Raising a lower bound one operator at a time: 7 electrons in 5 orbitals of CCl at 2.70 Å

CCl, with its nuclei 2.70 Å apart along z. We keep 7 electrons in 5 localized ROHF/cc-pVDZ orbitals of the doublet, and freeze the other 16. Filled in the mean field: 1 = px(Cl), 2 = py(Cl), 3 = s(C). Half filled: 4 = px(C). Empty: 5 = py(C).

Let a_p and b_p remove an up and a down electron from orbital p, and E_pq = a_p†a_q + b_p†b_q. Then H = Σ h_pq E_pq + ½ Σ (pq|rs) (E_pq E_rs − δ_qr E_ps) is defined by these rounded integrals, with h_pq = h_qp and (pq|rs) = (qp|rs) = (rs|pq). Any others are set to zero. That can drop small repulsion integrals, apart from their mean field, which we add to h. With that and the rounding, this H is only a model of the active space. Energies are in millihartree.
h11 = −2379, h22 = −2378, h33 = −2694, h44 = −2367, h55 = −2354, h14 = −3, h25 = 3
(11|11) = 519, (11|22) = 460, (11|33) = 185, (11|44) = 189, (11|55) = 189, (22|22) = 515, (22|33) = 186, (22|44) = 189, (22|55) = 192, (33|33) = 599, (33|44) = 586, (33|55) = 577, (44|44) = 623, (44|55) = 551, (55|55) = 605
(12|12) = 28, (14|14) = 3, (25|25) = 6, (34|34) = 121, (35|35) = 119, (45|45) = 31
(11|14) = −22, (11|25) = −26, (22|14) = −18, (22|25) = −31, (33|14) = 21, (33|25) = 30, (44|14) = 23, (44|25) = 28, (55|14) = 19, (55|25) = 32
(12|15) = −3, (12|24) = −2, (13|34) = 6, (14|25) = 3, (15|45) = 2, (23|35) = 9, (24|45) = 2

E₀ is the lowest energy of this finite-basis H for N↑ = 4 up and N↓ = 3 down electrons. Write u_p = a_p†a_p and d_p = b_p†b_p for the occupations. ⟨H⟩ is linear in the moments, the expectation values of normal-ordered products, which make up the reduced density matrices (RDMs). As H is real, we can take the state to be real, so that a product and its adjoint have the same moment. Minimizing ⟨H⟩ over all values of the moments that meet a chosen set of necessary conditions is a semidefinite program, and gives a lower bound (the variational 2-RDM method, or bootstrap).

The N-representability conditions that we impose are:
- Sum rules: ⟨(N↑ − 4)X⟩ = ⟨(N↓ − 3)X⟩ = 0, where X is 1, a_p†a_q or b_p†b_q.
- Box bounds: a product of occupations has a moment between 0 and 1, and any other moment is within ±0.5.
- ⟨A†A⟩ ≥ 0 for each single operator A that is a product of one or two creators or annihilators.
- The square O†O has ⟨O†O⟩ ≥ 0 for every real combination O of the operators in a chosen basis, so that their moment matrix ⟨A†B⟩ is positive semidefinite. It has a block for each way of changing N↑ and N↓: a†a (with b†b and 1), a†b, b†a, aa, ba, bb, a†a†, a†b†, b†b†, a, b, a† and b†. Complete blocks give the P (pair), Q (hole pair) and G (particle–hole) conditions.

This H is small enough to diagonalize, so we do that first. To make a trial state, we take the main kets of the exact lowest state, and optimize and round their amplitudes. This trial state, which we don't normalize, gives an upper bound. In its kets, pq creates the singlet pair a_p†b_q† + a_q†b_p†, pp creates a_p†b_p†, and a lone p creates a_p†.
ψ = 100|11 22 33 5⟩ − 16|11 22 44 5⟩ + 3|14 22 33 5⟩ + 2|11 33 55 2⟩ + |22 33 45 1⟩
Its energy is U ≈ −10583.685, and its correlation energy, counted from its first ket, is 20. The orbitals hold 2.00, 2.00, 1.95, 0.05 and 1.00 electrons. By the gap we mean U minus the lower bound, and by a gain or loss a rise or fall of the lower bound. We also solve with complete blocks beforehand, and use that bound and E₀ to judge our progress and decide when to stop.

We start with the operators that act on a single orbital:
Complete blocks: a, b, a†, b†
Block a†a: 1, u1, u2, u3, u4, u5, d1, d2, d3, d4, d5
Block a†b: a1†b1, a2†b2, a3†b3, a4†b4, a5†b5
Block b†a: b1†a1, b2†a2, b3†a3, b4†a4, b5†a5
Block ba: b1a1, b2a2, b3a3, b4a4, b5a5
Block a†b†: a1†b1†, a2†b2†, a3†b3†, a4†b4†, a5†b5†
The bound is then −11392.

At each step we look for single operators or small groups that would rule out the current minimizer, and shortlist them, mainly by cheap estimates that use ψ. We try each candidate by solving again, and keep the one that raises the bound most per operator. Those that we show or work through are picked afterwards: the winner, and a sample that favours large gains and violations. Choices are made before rounding, and ties or very near ties are broken arbitrarily. Gains, losses and computed bounds follow from the rounded gaps, so a very small gain or loss shows as zero. Moments, matrix entries, weights and other diagnostics are each rounded from unrounded values, so they can disagree in the last digits, or show as zero when small. Numbers are computed in floating point unless they are called proved. Proved bounds are rounded outwards, and the windows between them come from the printed numbers, as do percentages. By the minimizer we mean the optimal moments, taken near their analytic centre if they aren't unique.

The dual solution is a certificate: it writes ⟨H⟩ as the bound plus nonnegative terms, such as weighted squares. A term's slack is its value in ψ, so the slacks add up to the gap and show where the bound, or ψ, falls short. In a tight certificate, an operator's square can therefore have a large weight only if the operator nearly annihilates ψ. A certificate's split into squares isn't unique, so squares that we quote in different places can come from different splits.

Step 1. The gap is 808. We try 30 candidates, and show 13.
Terms with most slack, taking at most one from each block: 95(0.5 − ⟨d2a2†a5⟩) has 48; 88(0.5 − ⟨d1b2†b5⟩) has 46; 85(0.5 − ⟨d1a2†a5⟩) has 43.
(a) The minimizer has ⟨u3b1†b4⟩ = −0.5 (0.02 in ψ; coefficient 42 in ⟨H⟩, counting every term with this moment), ⟨d2b1†b4⟩ = 0.5 (0.02 in ψ; coefficient −32 in ⟨H⟩), ⟨u3⟩ = 0.98, ⟨d2⟩ = 0.98, ⟨d4⟩ = 0.03, ⟨u3d2⟩ = 0.96 and ⟨d1d4⟩ = 0.03. For O = b1†b4 + 0.7 u3 − 0.7 d2,
⟨O†O⟩ = [⟨d4⟩ − ⟨d1d4⟩] + 0.49⟨u3⟩ + 0.49⟨d2⟩ + 1.4⟨u3b1†b4⟩ − 1.4⟨d2b1†b4⟩ − 0.98⟨u3d2⟩ = 0.00 + 0.48 + 0.48 − 0.70 − 0.70 − 0.94 = −1.38, against 0.01 in ψ.
Adding b1†b4 would constrain ⟨d2b1†b4⟩, ⟨u4b1†b4⟩, ⟨u3b1†b4⟩, ⟨u5b1†b4⟩ and 3 more, whose box-bound terms have slack 30 + 26 + 25 + 23 + 34 = 138. It gains 139.
(b) The minimizer has ⟨d1b2†b5⟩ = 0.5 (−0.02 in ψ; coefficient −46 in ⟨H⟩), ⟨u3b2†b5⟩ = −0.5 (−0.02 in ψ; coefficient 60 in ⟨H⟩), ⟨d1⟩ = 0.98, ⟨d5⟩ = 0.03, ⟨u3d1⟩ = 0.96 and ⟨d2d5⟩ = 0.02. For O = b2†b5 + 0.7 u3 − 0.7 d1,
⟨O†O⟩ = [⟨d5⟩ − ⟨d2d5⟩] + 0.49⟨u3⟩ + 0.49⟨d1⟩ + 1.4⟨u3b2†b5⟩ − 1.4⟨d1b2†b5⟩ − 0.98⟨u3d1⟩ = 0.01 + 0.48 + 0.48 − 0.70 − 0.70 − 0.94 = −1.37, against 0.01 in ψ.
Adding b2†b5 would constrain ⟨d1b2†b5⟩, ⟨u5b2†b5⟩, ⟨u3b2†b5⟩, ⟨u4b2†b5⟩ and 3 more, whose box-bound terms have slack 46 + 38 + 36 + 36 + 48 = 204. It gains 200.
(c) The minimizer has ⟨d4b2†b5⟩ = −0.5 (0.00 in ψ; coefficient 52 in ⟨H⟩). For O = d4 + 0.4 b5†b2,
⟨O†O⟩ = ⟨d4⟩ + 0.16[⟨d2⟩ − ⟨d2d5⟩] + 0.8⟨d4b2†b5⟩ = 0.03 + 0.15 − 0.40 = −0.22, against 0.19 in ψ.
Adding b5†b2 would constrain ⟨d1b2†b5⟩, ⟨u5b2†b5⟩, ⟨u3b2†b5⟩, ⟨u4b2†b5⟩ and 3 more, whose box-bound terms have slack 46 + 38 + 36 + 36 + 48 = 204. It gains 165.
Gains from other candidates: a1†a4 → 130; a1†a4 and a2†a5 → 344; a2†a5 → 197; a5†a2 → 184; a1†b4 → 71; a2†b5 → 104; a5†b2 → 82; b2†a5 → 122; b1a4 → 32; a5†b2† → 124.
We keep b2†b5, which moves an electron from py(C) to py(Cl). Since b2†b5 puts an electron into the nearly full py(Cl), it nearly annihilates ψ, and its square averages to only 0.0004 there. The new certificate has b2†b5 in the square of b2†b5 + 0.5 u5 + 0.48 u3 − 1.68 + …, with weight 126.

Step 2. The gap is 608. We try 29 candidates, and show 12.
(a) The minimizer has ⟨u3b1†b4⟩ = −0.5 (0.02 in ψ; coefficient 42 in ⟨H⟩), ⟨d2b1†b4⟩ = 0.5 (0.02 in ψ; coefficient −32 in ⟨H⟩), ⟨u3⟩ = 0.97, ⟨d2⟩ = 0.96, ⟨d4⟩ = 0.03, ⟨u3d2⟩ = 0.94 and ⟨d1d4⟩ = 0.01. For O = b1†b4 + 0.7 u3 − 0.7 d2,
⟨O†O⟩ = [⟨d4⟩ − ⟨d1d4⟩] + 0.49⟨u3⟩ + 0.49⟨d2⟩ + 1.4⟨u3b1†b4⟩ − 1.4⟨d2b1†b4⟩ − 0.98⟨u3d2⟩ = 0.02 + 0.48 + 0.47 − 0.70 − 0.70 − 0.92 = −1.35, against 0.01 in ψ.
Adding b1†b4 would constrain ⟨d2b1†b4⟩, ⟨u4b1†b4⟩, ⟨u3b1†b4⟩, ⟨u5b1†b4⟩ and 4 more, whose box-bound terms have slack 30 + 28 + 27 + 25 + 34 = 144. It gains 142.
(b) The minimizer has ⟨u1b1†b4⟩ = 0.5 (0.02 in ψ; coefficient −44 in ⟨H⟩), ⟨b1†b4⟩ = −0.13 (0.02 in ψ; coefficient −6 in ⟨H⟩), ⟨d1⟩ = 0.98, ⟨u1d1⟩ = 0.92 and ⟨u1d4⟩ = 0.03. For O = a1†b4 + 0.9 a1†b1,
⟨O†O⟩ = [⟨d4⟩ − ⟨u1d4⟩] + 0.81[⟨d1⟩ − ⟨u1d1⟩] + 1.8[⟨b1†b4⟩ − ⟨u1b1†b4⟩] = 0.00 + 0.05 − 1.13 = −1.08, against less than 0.01 in ψ.
Adding a1†b4 would constrain ⟨u1b1†b4⟩, ⟨d4a1†a4⟩, ⟨a1†b3†b4a3⟩, ⟨a1†b2†b4a2⟩ and ⟨a1†b5†b4a5⟩, whose box-bound terms have slack 16 + 8 + 6 + 2 + 2 = 34. It gains 73.
(c) The minimizer has ⟨d1a2†a5⟩ = 0.5 (0.00 in ψ; coefficient −52 in ⟨H⟩), ⟨d3a2†a5⟩ = −0.5 (0.00 in ψ; coefficient 60 in ⟨H⟩), ⟨u5⟩ = 0.58 (1.00 in ψ), ⟨d3⟩ = 0.98, ⟨u2u5⟩ = 0.52 and ⟨d1d3⟩ = 0.96. For O = a2†a5 − 0.7 d1 + 0.7 d3,
⟨O†O⟩ = [⟨u5⟩ − ⟨u2u5⟩] + 0.49⟨d1⟩ + 0.49⟨d3⟩ − 1.4⟨d1a2†a5⟩ + 1.4⟨d3a2†a5⟩ − 0.98⟨d1d3⟩ = 0.06 + 0.48 + 0.48 − 0.70 − 0.70 − 0.94 = −1.32, against 0.01 in ψ.
Adding a2†a5 would constrain ⟨d2a2†a5⟩, ⟨d1a2†a5⟩, ⟨u1a2†a5⟩, ⟨d5a2†a5⟩ and 4 more, whose box-bound terms have slack 45 + 40 + 34 + 18 + 55 = 192. It gains 201.
Gains from other candidates: a1†a4 → 137; a1†a4, a2†a5 and a4†a1 → 358; a5†a2 → 185; b2†a5 → 88; b1a4 → 34; a1†a2† and a1†a5† → 59; a1†b4† → 65; a2†b1† and a5†b1† → 72; a5†b2† → 93.
We keep a2†a5, which moves an electron from py(C) to py(Cl). Since a2†a5 puts an electron into the nearly full py(Cl), it nearly annihilates ψ, and its square averages to about 0 there. The new certificate has a2†a5 in the square of a2†a5 + 0.48 d5 + 0.46 d3 + 0.11 u4 + …, with weight 120, and its cross terms with a2†a5 supply 26 of the coefficient 52 of ⟨u4a2†a5⟩ in ⟨H⟩.

Step 3. The gap is 407. We try 28 candidates, and show 9.
Slack in each block or other part of the certificate, leaving out any that rounds to zero: box bounds 399, a† 6, b† 2.
Terms with most slack: 62(0.5 − ⟨d2b1†b4⟩) has 30; 53(0.5 + ⟨u4b1†b4⟩) has 27.
(a) The minimizer has ⟨u1b1†b4⟩ = 0.5 (0.02 in ψ; coefficient −44 in ⟨H⟩), ⟨b1†b4⟩ = −0.13 (0.02 in ψ; coefficient −6 in ⟨H⟩), ⟨d1⟩ = 0.98, ⟨d4⟩ = 0.04, ⟨u1d1⟩ = 0.95 and ⟨u1d4⟩ = 0.04. For O = a1†b1 + a1†b4,
⟨O†O⟩ = [⟨d1⟩ − ⟨u1d1⟩] + [⟨d4⟩ − ⟨u1d4⟩] + 2[⟨b1†b4⟩ − ⟨u1b1†b4⟩] = 0.03 + 0.00 − 1.26 = −1.23, against less than 0.01 in ψ.
Adding a1†b4 would constrain ⟨u1b1†b4⟩, ⟨d4a1†a4⟩, ⟨a1†b3†b4a3⟩, ⟨a1†b2†b4a2⟩ and ⟨a1†b5†b4a5⟩, whose box-bound terms have slack 18 + 17 + 6 + 2 + 2 = 45. It gains 83.
(b) The minimizer has ⟨u5a1†a4⟩ = −0.5 (0.03 in ψ; coefficient 34 in ⟨H⟩), ⟨d2a1†a4⟩ = 0.5 (0.03 in ψ; coefficient −36 in ⟨H⟩), ⟨u4⟩ = 0.09, ⟨u5⟩ = 0.98, ⟨d2⟩ = 0.98, ⟨u1u4⟩ = 0.06 and ⟨u5d2⟩ = 0.98. For O = a1†a4 + 0.7 u5 − 0.7 d2,
⟨O†O⟩ = [⟨u4⟩ − ⟨u1u4⟩] + 0.49⟨u5⟩ + 0.49⟨d2⟩ + 1.4⟨u5a1†a4⟩ − 1.4⟨d2a1†a4⟩ − 0.98⟨u5d2⟩ = 0.03 + 0.48 + 0.48 − 0.70 − 0.70 − 0.96 = −1.37, against less than 0.01 in ψ.
Adding a1†a4 would constrain ⟨d1a1†a4⟩, ⟨d2a1†a4⟩, ⟨u2a1†a4⟩, ⟨d4a1†a4⟩ and 6 more, whose box-bound terms have slack 26 + 22 + 19 + 17 + 61 = 145. It gains 151.
(c) The minimizer has ⟨d1a1†a4⟩ = 0.5 (0.03 in ψ; coefficient −44 in ⟨H⟩), ⟨a1†a4⟩ = −0.17 (0.03 in ψ; coefficient −6 in ⟨H⟩), ⟨u1⟩ = 0.97 and ⟨u4d1⟩ = 0.09. For O = a1†b1† − a4†b1†,
⟨O†O⟩ = [1 − ⟨u1⟩ − ⟨d1⟩ + ⟨u1d1⟩] + [1 − ⟨u4⟩ − ⟨d1⟩ + ⟨u4d1⟩] − 2[⟨d1a1†a4⟩ − ⟨a1†a4⟩] = 0.00 + 0.02 − 1.34 = −1.32, against less than 0.01 in ψ.
Adding a4†b1† would constrain ⟨u4b1†b4⟩, ⟨d1a1†a4⟩, ⟨a3†b3†b1a4⟩, ⟨a2†b2†b1a4⟩ and ⟨a4†b1†b5a5⟩, whose box-bound terms have slack 27 + 26 + 6 + 2 + 2 = 63. It gains 82.
Gains from other candidates: a4†a1 → 135; b1†b4 → 146; b4†b1 → 124; b1†a4 → 89; b2†a1 and b2†a4 → 46; b5a2 → 12.
We keep a1†a4, which moves an electron from px(C) to px(Cl).

In tables, O combines the new operators, and perhaps some already in the basis, so that its square has a negative average at the minimizer.

Step 4. The gap is 255.9. We try 27 candidates, and show 7.
The off-diagonal moments that lower the minimizer's energy most, relative to ψ, are ⟨u4b1†b4⟩ = −0.5 (0.00 in ψ; coefficient 46 in ⟨H⟩), ⟨u3b1†b4⟩ = −0.5 (0.02 in ψ; coefficient 42 in ⟨H⟩) and ⟨u1b1†b4⟩ = 0.5 (0.02 in ψ; coefficient −44 in ⟨H⟩).
add | O | ⟨O†O⟩ | in ψ | gain
a4†a1 | a2†a5 + 0.5 a4†a1 | −0.28 | 0.24 | 5.7
b1†b4 | b1†b4 + 0.7 a2†a5 + 0.7 d5 | −1.4 | <0.01 | 146.9
b4†b1 | a2†a5 + b2†b5 + b4†b1 + d5 | −2.0 | 1.0 | 125.9
a1†b4 | a1†b1 + a1†b4 | −1.2 | <0.01 | 50.0
b1†a4 | b1†a4 − b3†a3 | −1.0 | <0.01 | 31.7
b4†a1 | b2†a2 − b3†a3 + 0.7 b4†a1 | −0.91 | 0.48 | 19.8
b2b1, b4b2 | b4b2 + 0.4 b2b1 | −0.21 | 0.17 | 17.6
We keep b1†b4, which moves an electron from px(C) to px(Cl).

Step 5. The gap is 109.0. We try 26 candidates, and show 8.
Terms with most slack: 18(0.5 + ⟨a2†b5†b3a3⟩) has 9; 18(0.5 + ⟨a2†b3†b5a3⟩) has 9.
Off the diagonal, the energy is lowered most by ⟨a2†b5†b3a3⟩ = −0.5 (0.00 in ψ; coefficient 18 in ⟨H⟩), ⟨a2†b3†b5a3⟩ = −0.5 (0.00 in ψ; coefficient 18 in ⟨H⟩) and ⟨a3†b3†b2a5⟩ = −0.5 (0.00 in ψ; coefficient 18 in ⟨H⟩).
add | O | ⟨O†O⟩ | in ψ | gain
a3†a5, b2†b3 | a3†a5 + b2†b3 | −0.93 | 0.025 | 8.3
a5†b2† | a1†b1† − a5†b2† | −1.0 | 0 | 14.4
a2†b5 | a2†b5 − a3†b3 | −1.0 | 0 | 14.4
a4†b1 | a2†b2 − a3†b3 + 0.8 a4†b1 | −1.1 | 0.62 | 8.9
b2†a5 | b2†a5 − b3†a3 | −1.0 | <0.01 | 13.8
b5a2 | b5a2 + b4a4 | −0.94 | 0.025 | 11.5
a1†b4† | a1†b4† − a2†b2† | −1.0 | <0.01 | 10.3
a2†b5† | a1†b1† − a2†b5† | −1.0 | 0 | 14.3
We keep a5†b2†, which puts a pair into py(Cl) and py(C). The new certificate has a5†b2† in the square of a2†b2† − 0.19 a5†b2† − 0.16 a3†b3† + 0.05 a1†b1† + …, with weight 281, and its cross terms with a5†b2† supply all of the coefficient 18 of ⟨a3†b3†b2a5⟩ in ⟨H⟩.

Step 6. The gap is 94.6. We try 25 candidates, and show 6.
add | O | ⟨O†O⟩ | in ψ | gain
a1†b4 | a1†b4 − a3†b3 | −1.0 | 0 | 10.0
a5†b2 | a3†b3 − a5†b2 | −1.0 | <0.01 | 13.9
b2†a5 | b2†a5 − b3†a3 | −1.0 | <0.01 | 14.0
b5†a2 | b1†a1 − b3†a3 + 0.7 b5†a2 | −0.91 | 0.49 | 12.2
b5a2 | b5a2 + b4a4 | −1.0 | 0.03 | 11.3
a4†b1† | a2†b2† − a4†b1† | −1.0 | <0.01 | 10.1
We keep b2†a5, which moves an electron from py(C) to py(Cl) and flips its spin. The new certificate has b2†a5 in the square of b2†a5 − 0.43 b3†a3 − 0.17 b2†a2 + 0.14 b1†a1 + …, with weight 21, and its cross terms with b2†a5 supply all of the coefficient 18 of ⟨a3†b2†b3a5⟩ in ⟨H⟩.

Step 7. The gap is 80.6. We try 23 candidates, and show 10.
Terms with most slack: 18(0.5 + ⟨a2†b5†b3a3⟩) has 9; 18(0.5 + ⟨a2†b3†b5a3⟩) has 9.
Off the diagonal, the energy is lowered most by ⟨a2†b5†b3a3⟩ = −0.5 (0.00 in ψ; coefficient 18 in ⟨H⟩), ⟨a2†b3†b5a3⟩ = −0.5 (0.00 in ψ; coefficient 18 in ⟨H⟩), ⟨a1†b4†b3a3⟩ = −0.5 (0.00 in ψ; coefficient 12 in ⟨H⟩) and ⟨a3†b3†b1a4⟩ = −0.5 (0.00 in ψ; coefficient 12 in ⟨H⟩).
add | O | ⟨O†O⟩ | in ψ | gain
a3†a4, b1†b3 | a3†a4 + b1†b3 | −1.0 | 0.03 | 5.8
a5†a2 | a1†a4 + a5†a2 | −1.0 | <0.01 | 6.0
a1†b4 | a1†b4 − a3†b3 | −1.0 | 0 | 10.0
a2†b5 | a2†b5 − a3†b3 | −1.0 | 0 | 14.0
b1†a4 | b1†a4 − b3†a3 | −1.0 | <0.01 | 9.7
b4†a1 | b2†a2 − b3†a3 + 0.7 b4†a1 | −0.92 | 0.48 | 7.4
b5†a2 | b1†a1 − b3†a3 + 0.7 b5†a2 | −0.91 | 0.49 | 12.1
b4a1 | b4a1 + b5a5 | −1.0 | 0.03 | 8.7
b5a2 | b5a2 + b4a4 | −1.0 | 0.03 | 11.2
a2†b5† | a1†b1† − a2†b5† | −1.0 | 0 | 14.0
We keep a2†b5, which moves an electron from py(C) to py(Cl) and flips its spin.

Step 8. The gap is 66.6. We try 22 candidates, and show 6.
add | O | ⟨O†O⟩ | in ψ | gain
a4†a1 | a2†a5 + 0.4 a4†a1 | −0.25 | 0.16 | 5.6
a1†b4 | a1†b4 − a3†b3 | −1.0 | 0 | 10.1
b1†a4 | b1†a4 − b3†a3 | −1.0 | <0.01 | 9.7
b5a2 | b5a2 + b4a4 | −1.0 | 0.03 | 11.7
a2†b5† | a1†b1† − a2†b5† | −1.0 | 0 | 14.0
a4†b1† | a2†b2† − a4†b1† | −1.0 | <0.01 | 10.1
We keep a2†b5†, which puts a pair into py(Cl) and py(C). The new certificate has a2†b5† in the square of a2†b5† − 0.91 a2†b2† − 0.48 a5†b2† + 0.2 a3†b3† + …, with weight 44, and its cross terms with a2†b5† supply all of the coefficient 18 of ⟨a2†b5†b3a3⟩ in ⟨H⟩.

Step 9. The gap is 52.6. We try 22 candidates, and show 8.
Off the diagonal, the energy is lowered most by ⟨a1†b4†b3a3⟩ = −0.5 (0.00 in ψ; coefficient 12 in ⟨H⟩), ⟨a3†b3†b1a4⟩ = −0.5 (0.00 in ψ; coefficient 12 in ⟨H⟩) and ⟨a1†b3†b4a3⟩ = −0.5 (0.00 in ψ; coefficient 12 in ⟨H⟩).
add | O | ⟨O†O⟩ | in ψ | gain
a3†a4, b1†b3, b3†b1 | a3†a4 + 0.7 b1†b3 + 0.7 b3†b1 | −1.4 | 0.04 | 11.7
a1†b4 | a1†b4 − a3†b3 | −1.0 | 0 | 10.0
b1†a4 | b1†a4 − b3†a3 | −1.0 | <0.01 | 9.8
b4a1 | b4a1 + b5a5 | −1.0 | 0.03 | 8.8
a1†a2†, a4†a5† | a1†a2† + a4†a5† | −1.0 | 0 | 3.0
a1†b4† | a1†b4† − a2†b2† | −1.0 | <0.01 | 10.1
a4†b1† | a2†b2† − a4†b1† | −1.0 | <0.01 | 10.1
b1†b2†, b4†b5† | b1†b2† + 0.4 b4†b5† | −0.25 | 0.16 | 3.0
We keep a1†b4†, which puts a pair into px(Cl) and px(C).

Step 10. The gap is 42.5. We try 22 candidates, and show 6.
add | O | ⟨O†O⟩ | in ψ | gain
b4†b1 | a2†a5 + 0.4 b4†b1 | −0.24 | 0.16 | 5.6
a1†b4 | a1†b4 + a2†b2 | −1.0 | 0 | 10.0
a4†b1 | a2†b2 − a3†b3 + 0.8 a4†b1 | −1.0 | 0.62 | 9.0
b1†a4 | b1†a4 − b3†a3 | −1.0 | <0.01 | 9.8
b1a4 | b5a5 + 0.9 b1a4 | −0.85 | 0.021 | 2.8
a4†b1† | a2†b2† − a4†b1† | −1.0 | <0.01 | 10.1
We keep a4†b1†, which puts a pair into px(Cl) and px(C).

Step 11. The gap is 32.4. We try 20 candidates, and show 11.
Terms with most slack: 12(0.5 + ⟨a1†b3†b4a3⟩) has 6; 12(0.5 + ⟨a3†b1†b3a4⟩) has 6; 6.0(0.5 + ⟨a1†a2†a5a4⟩) has 3.0.
(a) The minimizer has ⟨a3†b1†b3a4⟩ = −0.5 (0.00 in ψ; coefficient 12 in ⟨H⟩), ⟨u3⟩ = 0.97, ⟨u4⟩ = 0.06, ⟨u3d3⟩ = 0.97 and ⟨u4d1⟩ = 0.06. For O = b1†a4 − b3†a3,
⟨O†O⟩ = [⟨u4⟩ − ⟨u4d1⟩] + [⟨u3⟩ − ⟨u3d3⟩] + 2⟨a3†b1†b3a4⟩ = 0.00 + 0.00 − 1.00 = −1.00, against less than 0.01 in ψ.
Adding b1†a4 would constrain ⟨a3†b1†b3a4⟩, ⟨a2†b1†b2a4⟩ and ⟨a4†b5†b1a5⟩, whose box-bound terms have slack 6.0 + 2.0 + 2.0 = 10.0. It gains 9.9.
(b) The minimizer has ⟨a1†b2†b4a2⟩ = 0.5 (0.00 in ψ; coefficient −4 in ⟨H⟩), ⟨d2⟩ = 1.00, ⟨d4⟩ = 0.03, ⟨u1d4⟩ = 0.03 and ⟨u2d2⟩ = 1.00. For O = a1†b4 + a2†b2,
⟨O†O⟩ = [⟨d4⟩ − ⟨u1d4⟩] + [⟨d2⟩ − ⟨u2d2⟩] − 2⟨a1†b2†b4a2⟩ = 0.00 + 0.00 − 1.00 = −1.00, against 0 in ψ.
Adding a1†b4 would constrain ⟨a1†b3†b4a3⟩, ⟨a1†b2†b4a2⟩ and ⟨a1†b5†b4a5⟩, whose box-bound terms have slack 6.0 + 2.0 + 2.0 = 10.0. It gains 10.0.
(c) The minimizer has ⟨a2†b1†b2a4⟩ = 0.5 (0.00 in ψ; coefficient −4 in ⟨H⟩) and ⟨a2†b1†b4a5⟩ = −0.5 (0.00 in ψ; coefficient 6 in ⟨H⟩). For A = a2†b1†, B = a4†b2† and C = a5†b4†,
⟨A†A⟩ = 1 − ⟨u2⟩ − ⟨d1⟩ + ⟨u2d1⟩ = 0
⟨A†B⟩ = ⟨a2†b1†b2a4⟩ = 0.5, ⟨B†B⟩ = 1 − ⟨u4⟩ − ⟨d2⟩ + ⟨u4d2⟩ = 0.00
⟨A†C⟩ = ⟨a2†b1†b4a5⟩ = −0.5, ⟨B†C⟩ = ⟨a4†b2†b4a5⟩ = 0.00, ⟨C†C⟩ = 1 − ⟨u5⟩ − ⟨d4⟩ + ⟨u5d4⟩ = 0.03
So O = A − 0.7B + 0.7C has ⟨O†O⟩ = −1.4, against less than 0.01 in ψ.
Adding a2†b1†, a4†b2† and a5†b4† would constrain ⟨a2†b1†b4a5⟩ and ⟨a2†b1†b2a4⟩, whose box-bound terms have slack 3.0 + 2.0 = 5.0. They gain 5.0, though none of them helps alone.
Gains from other candidates: a2†a4, a5†a1 and b2†b1 → 5.0; a4†a1 → 5.6; a5†a2 → 6.0; b5†b2 → 6.0; a4†b1 → 9.3; b4†a1 → 7.6; b5a1, b1a2 and b4a5 → 4.0; a1†a2† and a4†a5† → 3.0.
We keep a1†b4, which moves an electron from px(C) to px(Cl) and flips its spin. The new certificate has a1†b4 in the square of a1†b4 + 0.12 a1†b1 − 0.04 a3†b3 + …, with weight 168, and its cross terms with a1†b4 supply all of the coefficient 12 of ⟨a1†b3†b4a3⟩ in ⟨H⟩.

Step 12. The gap is 22.36. We try 18 candidates, and show 9.
(a) The minimizer has ⟨a3†b1†b3a4⟩ = −0.5 (0.00 in ψ; coefficient 12 in ⟨H⟩), ⟨u3⟩ = 0.97, ⟨u4⟩ = 0.06, ⟨u3d3⟩ = 0.97 and ⟨u4d1⟩ = 0.06. For O = b1†a4 − b3†a3,
⟨O†O⟩ = [⟨u4⟩ − ⟨u4d1⟩] + [⟨u3⟩ − ⟨u3d3⟩] + 2⟨a3†b1†b3a4⟩ = 0.00 + 0.00 − 1.00 = −1.00, against less than 0.01 in ψ.
Adding b1†a4 would constrain ⟨a3†b1†b3a4⟩, ⟨a2†b1†b2a4⟩ and ⟨a4†b5†b1a5⟩, whose box-bound terms have slack 6.0 + 2.0 + 2.0 = 10.0. It gains 9.82.
(b) The minimizer has ⟨a1†a2†a5a4⟩ = −0.5 (0.00 in ψ; coefficient 6 in ⟨H⟩), ⟨u2⟩ = 1.00, ⟨u1u4⟩ = 0.06 and ⟨u2u5⟩ = 0.97. For O = a1†a4 + a5†a2,
⟨O†O⟩ = [⟨u4⟩ − ⟨u1u4⟩] + [⟨u2⟩ − ⟨u2u5⟩] + 2⟨a1†a2†a5a4⟩ = 0.00 + 0.03 − 1.00 = −0.97, against less than 0.01 in ψ.
Adding a5†a2 would constrain ⟨a1†a2†a5a4⟩ and ⟨a2†b1†b4a5⟩, whose box-bound terms have slack 3.0 + 3.0 = 6.0. It gains 6.01.
Gains from other candidates: a2†a4, a5†a1 and b2†b1 → 4.96; b4†b1 → 5.61; b5†b2 → 5.99; a2†b4 and a5†b1 → 3.00; a4†b1 → 9.25; b5a2 → 0.06; a2†b1†, a4†b2† and a5†b4† → 5.00.
We keep b1†a4, which moves an electron from px(C) to px(Cl) and flips its spin. The new certificate has b1†a4 in the square of b1†a4 − 0.16 b3†a3 + 0.05 b2†a2 − 0.05 b5†a5 + …, with weight 37, and its cross terms with b1†a4 supply all of the coefficient 12 of ⟨a3†b1†b3a4⟩ in ⟨H⟩.

Step 13. The gap is 12.54. We try 17 candidates, and show 8.
(a) The minimizer has ⟨a1†b2†b5a4⟩ = −0.5 (0.00 in ψ; coefficient 6 in ⟨H⟩), ⟨u4⟩ = 0.06, ⟨d2⟩ = 0.99, ⟨u1u4⟩ = 0.06 and ⟨d2d5⟩ = 0.00. For O = a1†a4 + 0.4 b5†b2,
⟨O†O⟩ = [⟨u4⟩ − ⟨u1u4⟩] + 0.16[⟨d2⟩ − ⟨d2d5⟩] + 0.8⟨a1†b2†b5a4⟩ = 0.00 + 0.16 − 0.40 = −0.24, against 0.16 in ψ.
Adding b5†b2 would constrain ⟨a1†b2†b5a4⟩ and ⟨b1†b2†b5b4⟩, whose box-bound terms have slack 3.0 + 3.0 = 6.0. It gains 6.02.
(b) The minimizer has ⟨a1†a2†a5a4⟩ = −0.5 (0.00 in ψ; coefficient 6 in ⟨H⟩), ⟨u1⟩ = 1.00, ⟨u5⟩ = 0.97 and ⟨u2u5⟩ = 0.96. For O = a2†a5 + 0.4 a4†a1,
⟨O†O⟩ = [⟨u5⟩ − ⟨u2u5⟩] + 0.16[⟨u1⟩ − ⟨u1u4⟩] + 0.8⟨a1†a2†a5a4⟩ = 0.01 + 0.15 − 0.40 = −0.24, against 0.16 in ψ.
Adding a4†a1 would constrain ⟨a1†a2†a5a4⟩ and ⟨a1†b2†b5a4⟩, whose box-bound terms have slack 3.0 + 3.0 = 6.0. It gains 5.60.
(c) The minimizer has ⟨u1u5⟩ = 0.96 and ⟨u2u4⟩ = 0.06. For O = a2†a4 − a5†a1,
⟨O†O⟩ = [⟨u4⟩ − ⟨u2u4⟩] + [⟨u1⟩ − ⟨u1u5⟩] + 2⟨a1†a2†a5a4⟩ = 0.00 + 0.04 − 1.00 = −0.96, against less than 0.01 in ψ.
Adding a2†a4 and a5†a1 would constrain ⟨a1†a2†a5a4⟩, whose box-bound term has slack 3.0. They gain 2.96, though neither helps alone.
Gains from other candidates: a5†a2 → 6.01; b4†b1 → 5.63; a2†b4 and a5†b1 → 3.00; a1†a2† and a4†a5† → 3.00; a2†b1† and a5†b4† → 3.00.
We keep b5†b2, which moves an electron from py(Cl) to py(C).

Step 14. The gap is 6.52. We try 15 candidates, and show 6.
Slack by part: box bounds 6.0, a†a 0.3, b†a 0.1, a†b† 0.1.
Terms with most slack: 6.0(0.5 + ⟨a1†a2†a5a4⟩) has 3.0; 6.0(0.5 + ⟨a2†b1†b4a5⟩) has 3.0.
Off the diagonal, the energy is lowered most by ⟨a1†a2†a5a4⟩ = −0.5 (0.00 in ψ; coefficient 6 in ⟨H⟩), ⟨a2†b1†b4a5⟩ = −0.5 (0.00 in ψ; coefficient 6 in ⟨H⟩), ⟨u5b2†b5⟩ = −0.042 (−0.019 in ψ; coefficient 64 in ⟨H⟩) and ⟨u3b2†b5⟩ = −0.042 (−0.019 in ψ; coefficient 60 in ⟨H⟩).
add | O | ⟨O†O⟩ | in ψ | gain
a5†a2 | a1†a4 + a5†a2 | −1.0 | <0.01 | 6.01
a2†b4, a5†b1 | a2†b4 − a5†b1 | −1.0 | 0 | 3.00
b1†a5, b4†a2 | b1†a5 − 0.4 b4†a2 | −0.24 | 0.16 | 2.68
b5a2 | b5a2 + 0.7 b4a4 | −0.025 | 0.013 | 0.06
a1†a2†, a4†a5† | a1†a2† + a4†a5† | −1.0 | 0 | 3.00
a2†b1†, a5†b4† | a2†b1† + a5†b4† | −1.0 | <0.01 | 3.00
We keep a5†a2, which moves an electron from py(Cl) to py(C).

If a square averages to −v at the minimizer, forcing it up to zero should raise the bound by about kv²/2, where k is its stiffness. A new operator often gains more than that, since it allows other squares too. One extra solve gives the stiffness of every square: 1/k = gᵀ(∇²Φ)⁻¹g, where g is the gradient of that average with respect to the independent moments, and Φ = −μ Σ log det is the interior-point solver's barrier, summed over the blocks and scalar inequalities, at the central path's point with μ = gap/200. These estimates can be a poor guide, so we leave them out at steps where box bounds account for much of the gap, and out of a step's table, or its set of worked examples, if that has an estimate far above the gap.

Step 15. The gap is 0.508. We try 16 candidates, and show 9.
Terms with most slack: the square of b1†b4 + 0.99 a1†a4 + 0.9 u4 − 2.17 + … with weight 42 has 0.16; the square of b1†a4 + 0.51 b2†a5 + 0.08 b1†a1 − 0.07 b5†a5 + … with weight 33 has 0.07; the square of a1†b1† + 0.15 a2†b5† + 0.15 a5†b2† + 0.03 a1†b4† + … with weight 228 has 0.06.
add | lowest eigenvector of the enlarged matrix | eigenvalue −v | eigenvector's square in ψ | k | kv²/2 | gain
a2†a4, b4†b5 | 0.7 a2†a4 + 0.7 b4†b5 | −0.025 | 0.0002 | 340 | 0.11 | 0.050
a4†a1 | 0.6 u1 − 0.6 b2†b5 − 0.3 u5 + 0.04 a4†a1 + … | −0.00076 | 0.00030 | 24000 | 0.007 | 0.026
b4†b1 | 0.8 b2†b5 − 0.5 a2†a5 + 0.2 a1†a4 + 0.03 b4†b1 + … | −0.00081 | 0.0013 | 8600 | 0.003 | 0.015
a2†b4, a4†b5 | 0.7 a2†b4 − 0.7 a4†b5 | −0.027 | 0.0002 | 320 | 0.12 | 0.054
a4†b1 | 0.6 a1†b1 + 0.5 a3†b3 − 0.5 a5†b5 + 0.05 a4†b1 + … | −0.0015 | 0.00057 | 490 | 0.001 | 0.140
b5a2 | 0.7 b4a4 + 0.7 b5a2 + 0.1 b3a3 + 0.03 b2a2 + … | −0.025 | 0.0005 | 320 | 0.10 | 0.054
b2a5 | 0.8 b5a5 + 0.6 b4a4 + 0.1 b3a3 + 0.05 b2a5 + … | −0.0028 | 0.0016 | 13000 | 0.051 | 0.056
a1†b2†, a1†b5†, a2†b1† | 0.7 a1†b2† + 0.6 a2†b1† − 0.3 a1†b5† | −0.0014 | 0.00008 | 28000 | 0.027 | 0.077
a1†b2†, a2†b1† | 0.7 a1†b2† + 0.7 a2†b1† | −0.0011 | 0 | 47000 | 0.028 | 0.053
We keep a4†b1, which moves an electron from px(Cl) to px(C) and flips its spin.

Step 16. The gap is 0.368. We try 16 candidates, and show 10.
Terms with most slack: the square of b1†b4 + 0.97 a1†a4 + 0.87 u4 − 2.36 + … with weight 39 has 0.14; the square of a1†b1† + 0.16 a2†b5† + 0.16 a5†b2† − 0.1 a4†b1† + … with weight 229 has 0.05; the square of a4†b5 with weight 111 has 0.043.
(a) The minimizer has ⟨a2†b5†b4a4⟩ = −0.019 (0.000 in ψ; coefficient 4 in ⟨H⟩), ⟨d4⟩ = 0.026, ⟨d5⟩ = 0.003, ⟨u2d4⟩ = 0.026 and ⟨u4d5⟩ = 0.003. For O = a2†b4 − a4†b5,
⟨O†O⟩ = [⟨d4⟩ − ⟨u2d4⟩] + [⟨d5⟩ − ⟨u4d5⟩] + 2⟨a2†b5†b4a4⟩ = 0.000 + 0.000 − 0.038 = −0.038, against 0.0004 in ψ.
Adding a2†b4 and a4†b5 would give the enlarged matrix the lowest eigenvalue −0.019, whose eigenvector's square has stiffness 340, which suggests a gain of 0.061. They gain 0.041, though neither helps alone.
(b) The minimizer has ⟨a4†b4†b2a5⟩ = −0.033 (0.000 in ψ; coefficient 4 in ⟨H⟩), ⟨u5b2†b5⟩ = −0.035 (−0.019 in ψ; coefficient 64 in ⟨H⟩), ⟨u3d3⟩ = 0.97, ⟨u4d4⟩ = 0.0236, ⟨u5d2⟩ = 0.97, ⟨u5d5⟩ = 0.0009, ⟨a3†b3†b4a4⟩ = −0.1502, ⟨a3†b3†b2a5⟩ = 0.005, ⟨a3†b3†b5a5⟩ = −0.0038 and ⟨a4†b4†b5a5⟩ = 0.0000. For O = b4a4 + b5a5 + 0.16 b3a3 + 0.1 b2a5,
⟨O†O⟩ = ⟨u4d4⟩ + ⟨u5d5⟩ + 0.0256⟨u3d3⟩ + 0.01⟨u5d2⟩ + 2⟨a4†b4†b5a5⟩ + 0.32⟨a3†b3†b4a4⟩ + 0.2⟨a4†b4†b2a5⟩ + 0.32⟨a3†b3†b5a5⟩ + 0.2⟨u5b2†b5⟩ + 0.032⟨a3†b3†b2a5⟩ = 0.0590 (diagonal) − 0.0627 (cross terms) = −0.0037, against 0.0065 in ψ.
Adding b2a5 would give eigenvalue −0.0023 and stiffness 19000, so we expect 0.050. It gains 0.050.
(c) The minimizer has ⟨u2u4⟩ = 0.053 (0.026 in ψ), ⟨u4⟩ = 0.053 and ⟨d4d5⟩ = 0. For O = a2†a4 + 0.9 b4†b5,
⟨O†O⟩ = [⟨u4⟩ − ⟨u2u4⟩] + 0.81[⟨d5⟩ − ⟨d4d5⟩] + 1.8⟨a2†b5†b4a4⟩ = 0.000 + 0.002 − 0.034 = −0.032, against 0.0004 in ψ.
Adding a2†a4 and b4†b5 would give eigenvalue −0.018 and stiffness 360, so we expect 0.058. They gain 0.038, though neither helps alone.
Gains from other candidates: a2†a4 and b2†b4 → 0.031; a4†a1 → 0.018; b4†b1 → 0.012; a4†b2 and a5†b4 → 0.044; b5†a2 → 0.008; b5a2 → 0.041; a1†b2† and a1†b5† → 0.044.
We keep b2a5, which takes a pair from py(Cl) and py(C). The new certificate has b2a5 in the square of b5a5 + 0.98 b4a4 + 0.16 b3a3 + 0.05 b2a5 + …, with weight 16, and its cross terms with b2a5 supply 1.6 of the coefficient 4 of ⟨a4†b4†b2a5⟩ in ⟨H⟩.

With 16 operators added, the bound is −10584.003 and the gap is 0.318. We stop here, because little is left to gain in this way.

To judge what completing one block would gain, we can add up kv²/2 over the negative eigenvectors that it would have at the last minimizer:
block | lowest eigenvalue | Σ kv²/2 | gain
a†a | −0.017 | 0.017 | 0.122
a†b | −0.018 | 0.031 | 0.144
b†a | −0.00027 | 0.001 | 0.008
aa | 0.026 | 0 | 0.000
ba | −0.016 | 0.014 | 0.020
bb | −0.00090 | 0.007 | 0.024
a†a† | −0.00091 | 0.001 | 0.021
a†b† | −0.0011 | 0.004 | 0.113
b†b† | −0.00084 | 0.007 | 0.061
Completing every block, which gives all of P, Q and G, would leave a gap of 0.070. Adding the T1 and T2 conditions as well, ⟨O†O + OO†⟩ ≥ 0 for every cubic O, would leave 0.070.

The sum-of-squares certificate for the conditions that we chose, rounded to rational numbers and verified in exact arithmetic, proves E₀ ≥ −10584.004. These are some of its main squares:
weight | operator | slack
735 | a3†b3† + 0.16 a4†b4† + 0.16 a5†b5† + … | 0.007
76 | a2†a5 + 0.71 d3 + 0.68 d4 − 0.82 + … | 0.052
58 | a1†a4 + 0.8 b1†b4 + 0.61 u4 − 1.26 + … | 0.097
41 | b2†b5 − 0.5 u1 + 0.48 d5 − 0.55 + … | 0.026
20 | b4a4 + 0.61 b5a5 + 0.16 b3a3 + 0.04 b2a5 + … | 0.018
18 | b1†b4 + 0.81 u3 + 0.64 u4 − 1.57 + … | 0.017
To see why a3†b3† and a4†b4† go together, note that a3†b3†|11 22 44 5⟩ = a4†b4†|11 22 33 5⟩. These kets have amplitudes −16 and 100 in ψ, so they cancel in a3†b3† + 0.16 a4†b4†. Its square averages to 0.00001 in ψ, against 0.025 for a3†b3† alone.
Note that d3|11 22 33 5⟩ = |11 22 33 5⟩. So this ket of ψ is annihilated by d3 − 1. Its square averages to 0.025 in ψ, against 1.0 for d3 alone.
Note that b4a4|11 22 44 5⟩ = b3a3|11 22 33 5⟩. These kets have amplitudes −16 and 100 in ψ, so they cancel in b4a4 + 0.16 b3a3. Its square averages to 0.00004 in ψ, against 0.025 for b4a4 alone.

With the trial state, we have proved −10584.004 ≤ E₀ ≤ −10583.685, a window of 0.319, or 1.6% of ψ's correlation energy. Our earlier diagonalization gave E₀ ≈ −10583.755, so the lower bound is off by 0.249 and the upper by 0.070.